Three-index conditions on a few orbitals: trisulfane (HSSSH), (8e, 8o)

The model geometry is C2, with these bond lengths in Å: S1–S2, S2–S3 2.07; S1–H1, S3–H2 1.35. Angles: S3–S2–S1 107°, H1–S1–S2 98°. Dihedral: S3–S2–S1–H1 86°. H is the Coulomb Hamiltonian of 8 electrons in the 8 natural orbitals of a ¹A CASSCF/def2-SVP solution, with 21 inner orbitals (11 a, 10 b) kept full. This finite model is defined by its integrals in double precision, and its lower bounds say nothing about the continuum.

Orbitals (C2 labels; main atomic weights):
1 (a): σ(S–H); S1/S3 3p 57%, H 1s 37%
2 (b): σ(S–H); S1/S3 3p 55%, H 1s 39%
3 (b): σ(S–S); S1/S3 3p 53%, S2 3p 39%
4 (a): σ(S–S); S2 3p 48%, S1/S3 3p 43%
5 (a): σ*(S–S); S1/S3 3p 46%, S2 3p 33%
6 (b): σ*(S–S); S2 3p 44%, S1/S3 3p 35%
7 (a): σ*(S–H); H 1s 51%, S1/S3 3p 38%
8 (b): σ*(S–H); H 1s 47%, S1/S3 3p 42%

The determinant Φ with occupations |22220000⟩ lies at −1193.3675 hartree. E is H's lowest singlet eigenvalue, in millihartree (mEh) from there, and −E will be called the correlation energy. On which orbitals must T1 and T2′ be imposed to mend the DQG lower bound?

Energy bounds are rounded outwards (lower ones down, upper ones up). The gaps and percentages that follow come from the printed numbers.

⟨H⟩ is linear in the one- and two-electron density matrices (the moments), so its minimum under conditions that every state obeys is a lower bound, here certified in interval arithmetic. The minimizing moments are called the optimum. With annihilators a, occupations n = a†a and their total N, ⟨B†B⟩ ≥ 0 for any linear combination B of monomials aa (D), a†a† (Q) or a†a (G). For aaa (T1) or a†aa (T2), the three-electron terms cancel in ⟨B†B + BB†⟩ ≥ 0. T2′ is ⟨B†B + CC†⟩ ≥ 0, where C is of type a†aa and B adds single annihilators to it. The moments are spin-invariant, and obey the sum rules ⟨X(N − 8)⟩ = ⟨XS_z⟩ = 0 for X = 1 or a†a.

Full CI (900 ¹A functions) gives a state Ψ with the leading weights |22220000⟩ 0.949, |22111100⟩ 0.0093, |11220011⟩ 0.0073, |22202000⟩ 0.0061, |22020200⟩ 0.0034, |20220020⟩ 0.0021 and occupations 1.978, 1.977, 1.971, 1.971, 0.033, 0.025, 0.023, 0.022. Ψ proves E ≤ −64.6904 and is numerically exact, so a lower bound's gap to that is its own slack. DQG gives E ≥ −67.61 in 0.2 s, a gap of 2.9196 mEh, or 4.5% of the correlation energy.

Restricted to k orbitals, T1 and T2′ are matrices with one row for each operator, or k(2k² − k + 1) spin-adapted rows. The DQG optimum, with (uncertified) occupations 1.976, 1.976, 1.972, 1.968, 0.033, 0.027, 0.024, 0.024, violates them by over 10⁻⁵ on 0 of the 28 pairs, 13 of the 56 triples and 53 of the 70 quadruples of orbitals. An eigenvalue is the least value of a condition's mean square over B with coefficients of norm 1. Each line below adds the conditions on one of the most violated sets to DQG, or on all sets of a size at once, as separate matrices.
orbitals | rows | lowest eigenvalue | E ≥ | DQG gap closed
{5,7,8} | 48 | −0.0011 | −67.61 | 0%
{6,7,8} | 48 | −0.00094 | −67.61 | 0%
{4,5,6} | 48 | −0.00076 | −67.61 | 0%
{5,6,7,8} | 116 | −0.0037 | −67.59 | 0.7%
{1,4,5,7} | 116 | −0.0036 | −67.61 | 0%
{2,3,6,8} | 116 | −0.0034 | −67.61 | 0%
{1,2,7,8} | 116 | −0.0031 | −67.61 | 0%
all pairs | 392 | – | −67.61 | 0%
all triples | 2688 | – | −67.60 | 0.3%
all quadruples | 8120 | – | −67.43 | 6.2%

Now grow the best of those quadruples, 5, 6 [σ*(S–S)] and 7, 8 [σ*(S–H)], by adding each time the orbital that exposes the lowest eigenvalue. The DQG optimum violates T2′ on the set. Take B₁ = a†₇↓a₆↑a₅↑ and B₂ = a†₇↓a₈↑a₇↑ (braces are anticommutators).
rounded mean of | Ψ | DQG
{B₁†, B₁} = n₅↑n₆↑(1−n₇↓) + (1−n₅↑)(1−n₆↑)n₇↓ = n₇↓ + n₅↑n₆↑ − n₅↑n₇↓ − n₆↑n₇↓ | 0.0106 | 0.0063
{B₂†, B₂} = n₇↑(1−n₇↓)n₈↑ + (1−n₇↑)n₇↓(1−n₈↑) | 0.0011 | 0.0001
{B₁†, B₂} = [(1−n₇↓) + n₇↓]a†₅↑a†₆↑a₈↑a₇↑ = a†₅↑a†₆↑a₈↑a₇↑ | 0.0000 | 0.0028
In the last column the cross term's size exceeds the Cauchy–Schwarz limit √(0.0063×0.0001) = 0.0008. For B = B₁ − 2B₂, ⟨B†B + BB†⟩ = 0.0063 + 4×0.0001 − 4×0.0028 = −0.0045, against 0.0150 in Ψ. With 116 rows on {5,6,7,8} (0.2 s), E ≥ −67.59: 0.7% of the DQG gap is closed.

Adding orbital 1, 2, 3 or 4 would expose an eigenvalue of −0.00088, −0.00054, −0.0014 or −0.0012, so 3 [σ(S–S)] is next. The previous optimum violates T1 on the enlarged set. Take B₁ = a₅↓a₅↑a₃↑ and B₂ = a₆↓a₆↑a₃↑.
rounded mean of | Ψ | optimum
{B₁†, B₁} = n₃↑n₅↑n₅↓ + (1−n₃↑)(1−n₅↑)(1−n₅↓) = 1 − n₃↑ − n₅↑ − n₅↓ + n₃↑n₅↑ + n₃↑n₅↓ + n₅↑n₅↓ | 0.0130 | 0.0143
{B₂†, B₂} = n₃↑n₆↑n₆↓ + (1−n₃↑)(1−n₆↑)(1−n₆↓) | 0.0060 | 0.0024
{B₁†, B₂} = [n₃↑ + (1−n₃↑)]a†₅↑a†₅↓a₆↓a₆↑ = a†₅↑a†₅↓a₆↓a₆↑ | 0.0057 | 0.0069
In the last column the cross term's size exceeds the Cauchy–Schwarz limit √(0.0143×0.0024) = 0.0059. For B = B₁ − 2B₂, ⟨B†B + BB†⟩ = 0.0143 + 4×0.0024 − 4×0.0069 = −0.0037, against 0.0142 in Ψ.
The previous optimum violates T2′ on the enlarged set. Take B₁ = a†₆↓a₅↑a₃↑, B₂ = a†₅↓a₈↑a₃↑ and B₃ = a†₅↓a₆↑a₃↑.
rounded mean of | Ψ | optimum
{B₁†, B₁} = n₃↑n₅↑(1−n₆↓) + (1−n₃↑)(1−n₅↑)n₆↓ = n₆↓ + n₃↑n₅↑ − n₃↑n₆↓ − n₅↑n₆↓ | 0.01187 | 0.01420
{B₂†, B₂} = n₃↑(1−n₅↓)n₈↑ + (1−n₃↑)n₅↓(1−n₈↑) | 0.01472 | 0.01120
{B₃†, B₃} = n₃↑(1−n₅↓)n₆↑ + (1−n₃↑)n₅↓(1−n₆↑) | 0.00536 | 0.00346
{B₁†, B₂} = [n₃↑ + (1−n₃↑)]a†₅↑a†₅↓a₈↑a₆↓ = a†₅↑a†₅↓a₈↑a₆↓ | 0.00144 | 0.00152
{B₁†, B₃} = −[n₃↑ + (1−n₃↑)]a†₅↑a†₅↓a₆↓a₆↑ = −a†₅↑a†₅↓a₆↓a₆↑ | −0.00567 | −0.00686
{B₂†, B₃} = [n₃↑(1−n₅↓) − (1−n₃↑)n₅↓]a†₈↑a₆↑ = (n₃↑ − n₅↓)a†₈↑a₆↑ | 0.00386 | 0.00215
For B = 2B₁ − B₂ + 4B₃, the last column gives ⟨B†B + BB†⟩ = 4×0.01420 + 0.01120 + 16×0.00346 − 4×0.00152 − 16×0.00686 − 8×0.00215 = −0.00968, against 0.02060 in Ψ. With 230 rows on {3,5,6,7,8} (0.3 s), E ≥ −67.54: 2.4% of the DQG gap is closed.

Adding orbital 1, 2 or 4 would expose an eigenvalue of −0.0035, −0.0034 or −0.0027, so 1 [σ(S–H)] is next. The previous optimum violates T1 on the enlarged set. Take B₁ = a₈↑a₅↑a₃↑, B₂ = a₈↑a₆↑a₁↑ and B₃ = a₆↑a₅↑a₃↑.
rounded mean of | Ψ | optimum
{B₁†, B₁} = n₃↑n₅↑n₈↑ + (1−n₃↑)(1−n₅↑)(1−n₈↑) = 1 − n₃↑ − n₅↑ − n₈↑ + n₃↑n₅↑ + n₃↑n₈↑ + n₅↑n₈↑ | 0.00802 | 0.00760
{B₂†, B₂} = n₁↑n₆↑n₈↑ + (1−n₁↑)(1−n₆↑)(1−n₈↑) | 0.00556 | 0.00241
{B₃†, B₃} = n₃↑n₅↑n₆↑ + (1−n₃↑)(1−n₅↑)(1−n₆↑) | 0.00224 | 0.00090
{B₁†, B₂} = [n₈↑ + (1−n₈↑)]a†₃↑a†₅↑a₆↑a₁↑ = a†₃↑a†₅↑a₆↑a₁↑ | −0.00187 | −0.00246
{B₁†, B₃} = [n₃↑n₅↑ − (1−n₃↑)(1−n₅↑)]a†₈↑a₆↑ = −(1 − n₃↑ − n₅↑)a†₈↑a₆↑ | 0.00237 | 0.00247
{B₂†, B₃} = −[n₆↑ + (1−n₆↑)]a†₁↑a†₈↑a₅↑a₃↑ = −a†₁↑a†₈↑a₅↑a₃↑ | −0.00083 | 0.00001
For B = B₁ + B₂ − 2B₃, the last column gives ⟨B†B + BB†⟩ = 0.00760 + 0.00241 + 4×0.00090 − 2×0.00246 − 4×0.00247 − 4×0.00001 = −0.00123, against 0.01264 in Ψ.
The previous optimum violates T2′ on the enlarged set. Take B₁ = a†₈↓a₆↑a₁↑, B₂ = a†₅↓a₈↑a₃↑, B₃ = a†₈↓a₈↑a₁↑ and B₄ = a†₇↓a₇↑a₁↑, with {B₁†, B₂} = {B₂†, B₄} = 0.
rounded mean of | Ψ | optimum
{B₁†, B₁} = n₁↑n₆↑(1−n₈↓) + (1−n₁↑)(1−n₆↑)n₈↓ = n₈↓ + n₁↑n₆↑ − n₁↑n₈↓ − n₆↑n₈↓ | 0.01465 | 0.01370
{B₂†, B₂} = n₃↑(1−n₅↓)n₈↑ + (1−n₃↑)n₅↓(1−n₈↑) | 0.01472 | 0.01170
{B₃†, B₃} = n₁↑n₈↑(1−n₈↓) + (1−n₁↑)(1−n₈↑)n₈↓ | 0.00647 | 0.00329
{B₄†, B₄} = n₁↑n₇↑(1−n₇↓) + (1−n₁↑)(1−n₇↑)n₇↓ | 0.00597 | 0.00278
{B₁†, B₃} = [n₁↑(1−n₈↓) − (1−n₁↑)n₈↓]a†₆↑a₈↑ = (n₁↑ − n₈↓)a†₆↑a₈↑ | −0.00290 | −0.00317
{B₁†, B₄} = −[n₁↑ + (1−n₁↑)]a†₆↑a†₇↓a₈↓a₇↑ = −a†₆↑a†₇↓a₈↓a₇↑ | −0.00149 | −0.00062
{B₂†, B₃} = −[n₈↑ + (1−n₈↑)]a†₃↑a†₈↓a₅↓a₁↑ = −a†₃↑a†₈↓a₅↓a₁↑ | 0.00051 | 0.00244
{B₃†, B₄} = [n₁↑ + (1−n₁↑)]a†₇↓a†₈↑a₈↓a₇↑ = a†₇↓a†₈↑a₈↓a₇↑ | −0.00487 | −0.00247
For B = B₁ − B₂ + 4B₃ + 4B₄, the last column gives ⟨B†B + BB†⟩ = 0.01370 + 0.01170 + 16×0.00329 + 16×0.00278 − 8×0.00317 − 8×0.00062 − 8×0.00244 − 32×0.00247 = −0.00636, against 0.03337 in Ψ. With 402 rows on {1,3,5,6,7,8} (0.6 s), E ≥ −67.38: 7.9% of the DQG gap is closed.

Adding orbital 2 or 4 would expose an eigenvalue of −0.0053 or −0.0043, so 2 [σ(S–H)] is next. The previous optimum violates T1 on the enlarged set. Take B₁ = a₆↑a₅↑a₂↑, B₂ = a₈↑a₅↑a₃↑ and B₃ = a₆↑a₅↑a₃↑.
rounded mean of | Ψ | optimum
{B₁†, B₁} = n₂↑n₅↑n₆↑ + (1−n₂↑)(1−n₅↑)(1−n₆↑) = 1 − n₂↑ − n₅↑ − n₆↑ + n₂↑n₅↑ + n₂↑n₆↑ + n₅↑n₆↑ | 0.0095 | 0.0085
{B₂†, B₂} = n₃↑n₅↑n₈↑ + (1−n₃↑)(1−n₅↑)(1−n₈↑) | 0.0080 | 0.0079
{B₃†, B₃} = n₃↑n₅↑n₆↑ + (1−n₃↑)(1−n₅↑)(1−n₆↑) | 0.0022 | 0.0014
{B₁†, B₂} = [n₅↑ + (1−n₅↑)]a†₂↑a†₆↑a₈↑a₃↑ = a†₂↑a†₆↑a₈↑a₃↑ | 0.0002 | 0.0005
{B₁†, B₃} = [n₅↑n₆↑ − (1−n₅↑)(1−n₆↑)]a†₂↑a₃↑ = −(1 − n₅↑ − n₆↑)a†₂↑a₃↑ | 0.0035 | 0.0032
{B₂†, B₃} = [n₃↑n₅↑ − (1−n₃↑)(1−n₅↑)]a†₈↑a₆↑ = −(1 − n₃↑ − n₅↑)a†₈↑a₆↑ | 0.0024 | 0.0028
For B = B₁ + B₂ − 3B₃, the last column gives ⟨B†B + BB†⟩ = 0.0085 + 0.0079 + 9×0.0014 + 2×0.0005 − 6×0.0032 − 6×0.0028 = −0.0060, against 0.0023 in Ψ.
The previous optimum violates T2′ on the enlarged set. Take B₁ = a†₁↓a₃↑a₂↑, B₂ = a†₂↓a₃↑a₁↑ and B₃ = a†₂↓a₂↑a₁↑.
rounded mean of | Ψ | optimum
{B₁†, B₁} = (1−n₁↓)n₂↑n₃↑ + n₁↓(1−n₂↑)(1−n₃↑) = n₁↓ − n₁↓n₂↑ − n₁↓n₃↑ + n₂↑n₃↑ | 0.00550 | 0.00730
{B₂†, B₂} = n₁↑(1−n₂↓)n₃↑ + (1−n₁↑)n₂↓(1−n₃↑) | 0.00565 | 0.00225
{B₃†, B₃} = n₁↑n₂↑(1−n₂↓) + (1−n₁↑)(1−n₂↑)n₂↓ | 0.00189 | 0.00060
{B₁†, B₂} = −[n₃↑ + (1−n₃↑)]a†₂↑a†₂↓a₁↓a₁↑ = −a†₂↑a†₂↓a₁↓a₁↑ | −0.00464 | −0.00270
{B₁†, B₃} = −[n₂↑ + (1−n₂↑)]a†₂↓a†₃↑a₁↓a₁↑ = −a†₂↓a†₃↑a₁↓a₁↑ | 0.00120 | 0.00137
{B₂†, B₃} = [n₁↑(1−n₂↓) − (1−n₁↑)n₂↓]a†₃↑a₂↑ = (n₁↑ − n₂↓)a†₃↑a₂↑ | −0.00117 | 0.00039
For B = B₁ + 2B₂ − 3B₃, the last column gives ⟨B†B + BB†⟩ = 0.00730 + 4×0.00225 + 9×0.00060 − 4×0.00270 − 6×0.00137 − 12×0.00039 = −0.00200, against 0.03339 in Ψ. With 644 rows on {1,2,3,5,6,7,8} (1.4 s), E ≥ −66.306: 45% of the DQG gap is closed.

Orbital 4 [σ(S–S)] comes last. With 968 rows on {1,2,3,4,5,6,7,8} (3.9 s), E ≥ −64.7368: 98% of the DQG gap is closed, and 0.0464 mEh (0.072% of the correlation energy) is left.

Leaving one orbital out loses part of the full gain, from DQG to T1 and T2′ on all orbitals:
orbital | occupation in Ψ | E ≥ | share of the full gain lost
1 [σ(S–H)] | 1.978 | −66.345 | 56%
2 [σ(S–H)] | 1.977 | −66.256 | 53%
3 [σ(S–S)] | 1.971 | −66.461 | 60%
4 [σ(S–S)] | 1.971 | −66.306 | 55%
5 [σ*(S–S)] | 0.033 | −66.400 | 58%
6 [σ*(S–S)] | 0.025 | −66.433 | 59%
7 [σ*(S–H)] | 0.023 | −66.073 | 47%
8 [σ*(S–H)] | 0.022 | −66.377 | 57%